The hyperfine ground state of a vacancy with 9 nuclei

A spin 1/2, S₁, has H = Σ A S₁·I (model values, MHz) with 3 × ¹¹B (I = 3/2, A = 20), 3 × ¹⁴N (I = 1, A = 15) and 3 × ¹¹B (I = 3/2, A = 5). Bound the lowest energy E₀.

Bounds are rounded outwards (lower ones down, upper ones up), term by term in the sums for δ. Errors come from the printed bounds.

E₀ is at least the sum of the minima of H's parts, and for spins a ≤ b a dot product lies between −a(b+1) and ab. Nucleus by nucleus, E₀ ≥ −3×20×(1/2)×(3/2 + 1) − 3×15×(1/2)×(1 + 1) − 3×5×(1/2)×(3/2 + 1) = −138.75.

Call the groups' total spins S₂ to S₄. A star of bonds has no sign problem, so by Perron–Frobenius the ground state has each at its largest size, K = 3×3/2 = 9/2 for S₂, 3×1 = 3 for S₃ and 3×3/2 = 9/2 for S₄. Lieb–Mattis gives its total spin, S = |9/2 + 3 + 9/2 − 1/2| = 23/2. The collinear state gives E₀ ≤ −(1/2)×(20×9/2 + 15×3 + 5×9/2) = −78.75, and group by group E₀ ≥ −20×(1/2)×(9/2 + 1) − 15×(1/2)×(3 + 1) − 5×(1/2)×(9/2 + 1) = −98.75.

Slice the couplings into nested layers, each with one coupling to a sum of spins S(…):
  5 S₁·S₂ ≥ −5×(1/2)×(9/2 + 1) = −13.75
  10 S₁·S(2,3) ≥ −10×(1/2)×(15/2 + 1) = −42.5
  5 S₁·S(2,3,4) ≥ −5×(1/2)×(12 + 1) = −32.5
So E₀ ≥ −88.75.

For spin 1/2 and A > 0 the ground state has every group up and the central spin down, mixed with single flip-flops. Its energy is −ΣAK/2 − δ, where the secular equation reads δ = Σ A²K/(2ΣAK + 2δ − A). Here 2ΣAK = 315 and A²K = 20²×9/2 = 1800, 15²×3 = 675, 5²×9/2 = 112.5. The right side falls with δ, so upper and lower bounds alternate, starting from half the largest A:
  δ ≤ 10 gives δ ≥ 1800/315 + 675/320 + 112.5/330 ≥ 5.714 + 2.109 + 0.34 = 8.163
  δ ≥ 8.163 gives δ ≤ 1800/311.326 + 675/316.326 + 112.5/326.326 ≤ 5.782 + 2.134 + 0.345 = 8.261
  δ ≤ 8.261 gives δ ≥ 1800/311.522 + 675/316.522 + 112.5/326.522 ≥ 5.778 + 2.1325 + 0.3445 = 8.255
  δ ≥ 8.255 gives δ ≤ 1800/311.51 + 675/316.51 + 112.5/326.51 ≤ 5.7784 + 2.1327 + 0.3446 = 8.2557
So E₀ ≥ −(315/4 + 8.2557) = −87.0057, and E₀ ≤ −87.005.

From above, couple spins of sizes a and b to c (a ⊗ b → c), step by step. In a coupled state Sᵢ acts as gᵢS(X) (projection theorem), with g = 1 at first. Joining X to Y adds the energy G times the product S(X)·S(Y), where G = Σ A gᵢgⱼ over the bonds between them:
  Align S(2,3) to 15/2: g = 2/5 for spin 3 and 3/5 for spin 9/2.
  S₁ with S(2,3), 1/2 ⊗ 15/2 → 7: product (56 − 0.75 − 63.75)/2 = −4.25, G = 20×(3/5) + 15×(2/5) = 18, energy −76.5; g scales by (0.75 − 4.25)/56 = −1/16 and 17/16.
  S(1,2,3) with S₄, 7 ⊗ 9/2 → 23/2: product (143.75 − 56 − 24.75)/2 = 31.5, G = 5×(−1/16) = −0.3125, energy −315/32.
So E₀ ≤ −76.5 − 315/32 = −2763/32, with S = 23/2.

Diagonalizing 4 states certifies −87.0055 ≤ E₀ ≤ −87.0054 MHz. Measured from the upper end, and relative to the 8.2554 that it gains below the collinear state, the errors are 627% for nuclei, 142% for groups, 21% for layers, <0.01% for δ's lower bound on E₀ and 8.0% for the coupled state. At total Sᶻ = 23/2, ⟨Sᶻ⟩ ≈ −0.450 for S₁, 4.465 for S₂, 2.987 for S₃ and 4.498 for S₄.